The curvature of the energy in N for hard-core bosons on a ring of seven sites

The bonds ⟨ij⟩ are 1–2, 1–7, 2–3, 3–4, 4–5, 5–6, 6–7. N bosons, at most one to a site, have H = Σ [V nᵢnⱼ − t(bᵢ†bⱼ + bⱼ†bᵢ)]. With E(N) the lowest eigenvalue, is G = E(N + 1) + E(N − 1) − 2E(N) positive?
  (a) N = 2; t = 1; V = 6
  (b) N = 2; t = 1; V = −4
  (c) N = 2; t = 3; V = 2

Bounds are rounded outwards (lower ones down, upper ones up). Percentages come from the rounded numbers as printed.

(a) Take N = 1. No off-diagonal element is positive, so by Perron–Frobenius some ground state is nonnegative and has every symmetry. Up to the site permutations (1 2 3 4 5 6 7) and (1 2)(3 7)(4 6), the amplitudes (with their weights) are ψ₁ on 1000000 (7). The weight w counts the configurations that share an amplitude. H is symmetric for the squared norm Σ wψ², and ⟨H⟩ = Σ wψ(Hψ)/Σ wψ². On the amplitudes, H acts as
  (Hψ)₁ = −2ψ₁
So E(1) = −2.

Take N = 2. The amplitudes (with their weights) are ψ₁ on 1100000 (7), ψ₂ on 1010000 (7), ψ₃ on 1001000 (7). Now
  (Hψ)₁ = 6ψ₁ − 2ψ₂
  (Hψ)₂ = −2ψ₁ − 2ψ₃
  (Hψ)₃ = −2ψ₂ − 2ψ₃
For any positive ψ, the lowest level is a weighted average of the entry-by-entry ratios Hψ/ψ, as the overlap of ψ with that nonnegative ground state shows. So the least ratio is a lower bound (Barta), while ⟨H⟩ is an upper bound. ψ = (5, 22, 32) gives Hψ = (−14, −74, −108), with ratios of about −2.8, −3.36, −3.375. The least gives E(2) ≥ −27/8 = −3.375, and ⟨H⟩ = (−490 − 11396 − 24192)/(175 + 3388 + 7168) = −1718/511 ≤ −3.3620.

Take N = 3. The amplitudes (with their weights) are ψ₁ on 1110000 (7), ψ₂ on 1101000 (14), ψ₃ on 1100100 (7), ψ₄ on 1010100 (7). Now
  (Hψ)₁ = 12ψ₁ − 2ψ₂
  (Hψ)₂ = −ψ₁ + 5ψ₂ − ψ₃ − ψ₄
  (Hψ)₃ = −2ψ₂ + 6ψ₃ − 2ψ₄
  (Hψ)₄ = −2ψ₂ − 2ψ₃ − 2ψ₄
ψ = (1, 5, 8, 30) gives Hψ = (2, −14, −22, −86), with ratios of about 2, −2.8, −2.75, −2.87. The least gives E(3) ≥ −43/15 ≥ −2.8667, and ⟨H⟩ = (14 − 980 − 1232 − 18060)/(7 + 350 + 448 + 6300) = −2894/1015 ≤ −2.8512.

Hence G ≥ −2.8667 − 2 − 2·(−3.362) = 1.8573 and G ≤ −2.8512 − 2 − 2·(−3.375) = 1.8988, a range of 2.2% of the uncertified numerical value 1.872. So G > 0, and at any chemical potential μ strictly between −1.362 and 0.4953, E − μN is lower at N = 2 than at 1 or 3.

(b) Take N = 1. Up to the site permutations (1 2 3 4 5 6 7) and (1 2)(3 7)(4 6), the amplitudes (with their weights) are ψ₁ on 1000000 (7). Now
  (Hψ)₁ = −2ψ₁
So E(1) = −2.

Take N = 2. The amplitudes (with their weights) are ψ₁ on 1100000 (7), ψ₂ on 1010000 (7), ψ₃ on 1001000 (7). Now
  (Hψ)₁ = −4ψ₁ − 2ψ₂
  (Hψ)₂ = −2ψ₁ − 2ψ₃
  (Hψ)₃ = −2ψ₂ − 2ψ₃
ψ = (28, 15, 10) gives Hψ = (−142, −76, −50), with ratios of about −5.07, −5.07, −5. The least gives E(2) ≥ −71/14 ≥ −5.0715, and ⟨H⟩ = (−27832 − 7980 − 3500)/(5488 + 1575 + 700) = −5616/1109 ≤ −5.0640.

Take N = 3. The amplitudes (with their weights) are ψ₁ on 1110000 (7), ψ₂ on 1101000 (14), ψ₃ on 1100100 (7), ψ₄ on 1010100 (7). Now
  (Hψ)₁ = −8ψ₁ − 2ψ₂
  (Hψ)₂ = −ψ₁ − 5ψ₂ − ψ₃ − ψ₄
  (Hψ)₃ = −2ψ₂ − 4ψ₃ − 2ψ₄
  (Hψ)₄ = −2ψ₂ − 2ψ₃ − 2ψ₄
ψ = (31, 12, 8, 6) gives Hψ = (−272, −105, −68, −52), with ratios of about −8.77, −8.75, −8.5, −8.67. The least gives E(3) ≥ −272/31 ≥ −8.7742, and ⟨H⟩ = (−59024 − 17640 − 3808 − 2184)/(6727 + 2016 + 448 + 252) ≤ −8.7531.

Hence G ≥ −8.7742 − 2 − 2·(−5.064) = −0.6462 and G ≤ −8.7531 − 2 − 2·(−5.0715) = −0.6101, a range of 5.8% of the numerical value −0.626. So G < 0, and N = 2 minimizes E − μN at no chemical potential μ.

(c) Take N = 1. Up to the site permutations (1 2 3 4 5 6 7) and (1 2)(3 7)(4 6), the amplitudes (with their weights) are ψ₁ on 1000000 (7). Now
  (Hψ)₁ = −6ψ₁
So E(1) = −6.

Take N = 2. The amplitudes (with their weights) are ψ₁ on 1100000 (7), ψ₂ on 1010000 (7), ψ₃ on 1001000 (7). Now
  (Hψ)₁ = 2ψ₁ − 6ψ₂
  (Hψ)₂ = −6ψ₁ − 6ψ₃
  (Hψ)₃ = −6ψ₂ − 6ψ₃
ψ = (15, 31, 40) gives Hψ = (−156, −330, −426), with ratios of about −10.4, −10.65, −10.65. The least gives E(2) ≥ −10.65, and ⟨H⟩ = (−16380 − 71610 − 119280)/(1575 + 6727 + 11200) = −2115/199 ≤ −10.6281.

Take N = 3. The amplitudes (with their weights) are ψ₁ on 1110000 (7), ψ₂ on 1101000 (14), ψ₃ on 1100100 (7), ψ₄ on 1010100 (7). Now
  (Hψ)₁ = 4ψ₁ − 6ψ₂
  (Hψ)₂ = −3ψ₁ − ψ₂ − 3ψ₃ − 3ψ₄
  (Hψ)₃ = −6ψ₂ + 2ψ₃ − 6ψ₄
  (Hψ)₄ = −6ψ₂ − 6ψ₃ − 6ψ₄
ψ = (7, 17, 22, 36) gives Hψ = (−74, −212, −274, −450), with ratios of about −10.57, −12.47, −12.45, −12.5. The least gives E(3) ≥ −25/2 = −12.5, and ⟨H⟩ = (−3626 − 50456 − 42196 − 113400)/(343 + 4046 + 3388 + 9072) ≤ −12.4445.

Hence G ≥ −12.5 − 6 − 2·(−10.6281) = 2.7562 and G ≤ −12.4445 − 6 − 2·(−10.65) = 2.8555, a range of 3.5% of the numerical value 2.808. So G > 0, and at any chemical potential μ strictly between −4.6281 and −1.8719, E − μN is lower at N = 2 than at 1 or 3.